Exactly solvable pieces for the spin-1/2 Heisenberg model on a modulated square lattice, J = (−2/3, 2/3, 1)

Spins 1/2 sit on an infinite square lattice with a periodic pattern of couplings. Its 2D cell has five sites (A1, A2, B, C1, C2), and B(1,0) is B shifted by (1,0) cells. Each cell's ten bonds form three symmetry classes:
class 1, J₁ = −2/3: A1–B, A1–B(1,0), A2–B, A2–B(−1,0) (making one-dimensional strands)
class 2, J₂ = 2/3: A1–C1, A1–C1(1,0), A2–C2(0,−1), A2–C2(−1,−1) (making chains)
class 3, J₃ = 1: C1–C2, C1–C2(−1,0) (making chains)
H = Σ J Sᵢ·Sⱼ counts each bond once, with ħ = 1. Bound the ground-state energy per site, e.

Decimal bounds are rounded outwards (lower ones down, upper ones up). Gaps and percentages come from the printed numbers.

Let cₖ be the mean of ⟨S·S⟩ over class k. The classes have 4/5, 4/5 and 2/5 bonds per site, so e = −(8/15)c₁ + (8/15)c₂ + (2/5)c₃. An operator inequality on a small piece, averaged over its symmetry copies, constrains c₁, c₂ and c₃ in any state. Minimizing e under such constraints gives a lower bound. A piece's sites are numbered as listed, and a sum of spins shares its letter with its quantum number.

Single bonds allow −3/4 ≤ c₁, c₂, c₃ ≤ 1/4, so e ≥ −5/6, with the optimum c = (1/4, −3/4, −3/4).

Stars.
(a) On the three-arm star {C1, A1, C2, A1(−1,0)}, K = S₂+S₃+S₄ and T = S₁+K give S₁·K = (1/2)T(T+1) − (1/2)K(K+1) − 3/8, with minimum −5/4 at (K, T) = (3/2, 1) (next −3/4 at (1/2, 0), then 1/4 at (1/2, 1)). Its bonds 1–2, 1–4 (class 2) and 1–3 (class 3) give 2c₂ + c₃ ≥ −5/4, which the last optimum's −9/4 violates.
(b) On the four-arm star {C1, A1, C2, A1(−1,0), C2(−1,0)}, K = S₂+S₃+S₄+S₅ and T = S₁+K give S₁·K = (1/2)T(T+1) − (1/2)K(K+1) − 3/8, with minimum −3/2 at (K, T) = (2, 3/2) (next −1 at (1, 1/2), then 0 at (0, 1/2)). Its bonds 1–2, 1–4 (class 2) and 1–3, 1–5 (class 3) give 2c₂ + 2c₃ ≥ −3/2, which the last optimum's −3 violates.
By c₁ ≤ 1/4, (a) and (b), e = (8/15)(−c₁) + (2/15)(2c₂ + c₃) + (2/15)(2c₂ + 2c₃) ≥ −2/15 − 1/6 − 1/5 = −1/2, now at c = (1/4, −1/2, −1/4).

Complete multipartite pieces.
(c) On the square {A1, C2, C1, C1(1,0)} (opposite corners first), K = S₁+S₂, L = S₃+S₄ and T = K+L give K·L = (1/2)T(T+1) − (1/2)L(L+1) − (1/2)K(K+1), with minimum −2 at (K, L, T) = (1, 1, 0) (next −1 at (1, 1, 1)). Its bonds 1–3, 1–4 (class 2) and 2–3, 2–4 (class 3) give 2c₂ + 2c₃ ≥ −2, which the last optimum's −3/2 satisfies.
They gain nothing, as c = (1/4, −1/2, −1/4) still satisfies all 3 inequalities kept for these pieces. The others are 2c₁ + 2c₂ ≥ −2, from equal weights on the square {A1, A1(1,0), B(1,0), C1(1,0)} (opposite corners first); and 4c₁ ≥ −2, from equal weights on the square {A1, A2(1,0), B, B(1,0)} (opposite corners first).

Trial states give upper bounds.
Put C1 down and A1, A2, B and C2 up, reversing with each step along the second axis. Then 0 of 4, 4 of 4 and 2 of 2 bonds are antiparallel, so c = (1/4, −1/4, −1/4) and e ≤ −11/30 < −0.3666.
On each antiparallel bond, with i up and j down, now apply exp(−2iθ SˣᵢSʸⱼ), and write s = sin θ, u = cos θ. These gates commute, and a partner of spin S shortens a site's mean spin by u^(2S). Summing 2S over a site's partners gives m = 2 (A1, A2), 0 (B) and 4 (C1, C2). With g = uᵐ⁻¹, a gated bond's ⟨S·S⟩ is multiplied by gᵢgⱼ + s(gᵢ + gⱼ), and any other's by u^(2S) for each partner that its ends don't share:
  c₁ = (1/4)u²
  c₂ = −(1/4)u⁴ − (1/4)su − (1/4)su³
  c₃ = −(1/4)u⁶ − (1/2)su³
At s = 0.27, c ≈ (0.23178, −0.34013, −0.31972) and e ≤ −0.4329.

Each row keeps the pieces above it, except in the last column. Gaps run from the exact fractions above to the −0.4329 of the gated state, relative to its magnitude.
pieces added | inequalities kept for these pieces (the strongest for each left side) | e ≥ | gap | e ≥ from these and single bonds
single bonds | 6 | −0.8334 | 93% | −0.8334
stars | 9 | −0.5000 | 16% | −0.5000
complete multipartite pieces | 3 | −0.5000 | 16% | −0.6334
The last column also rests on:
  for complete multipartite pieces, e = (8/15)(−c₁) + (2/15)c₂ + (1/5)(2c₂ + 2c₃) ≥ −2/15 − 1/10 − 2/5 = −19/30
Of the inequalities kept in all rows together, seven aren't printed above, as no bound in the table needs them.

So −0.5000 ≤ e ≤ −0.4329. The gated state leaves slack 0.0182 in c₁ ≤ 1/4, 0.2500 in (a) and 0.1803 in (b). Multiplied by 8/15, 2/15 and 2/15, that is 14%, 50% and 36% of the gap of 0.0671. With e ≤ −0.4329, single bonds and the lettered inequalities force c₁ ≥ 0.124; c₂ ≤ 0.001.

Varying J₂ alone also uses:
  2c₂ ≥ −1, from equal weights on the two-arm star {A1, C1, C1(1,0)}
  2c₃ ≥ −1, from equal weights on the two-arm star {C1, C2, C2(−1,0)}
The bound is then a broken line:
J₂ | optimal c | e ≥
0 to 1/2 | (1/4, −1/4, −1/2) | −1/3 − (1/5)J₂
1/2 to 2 | (1/4, −1/2, −1/4) | −7/30 − (2/5)J₂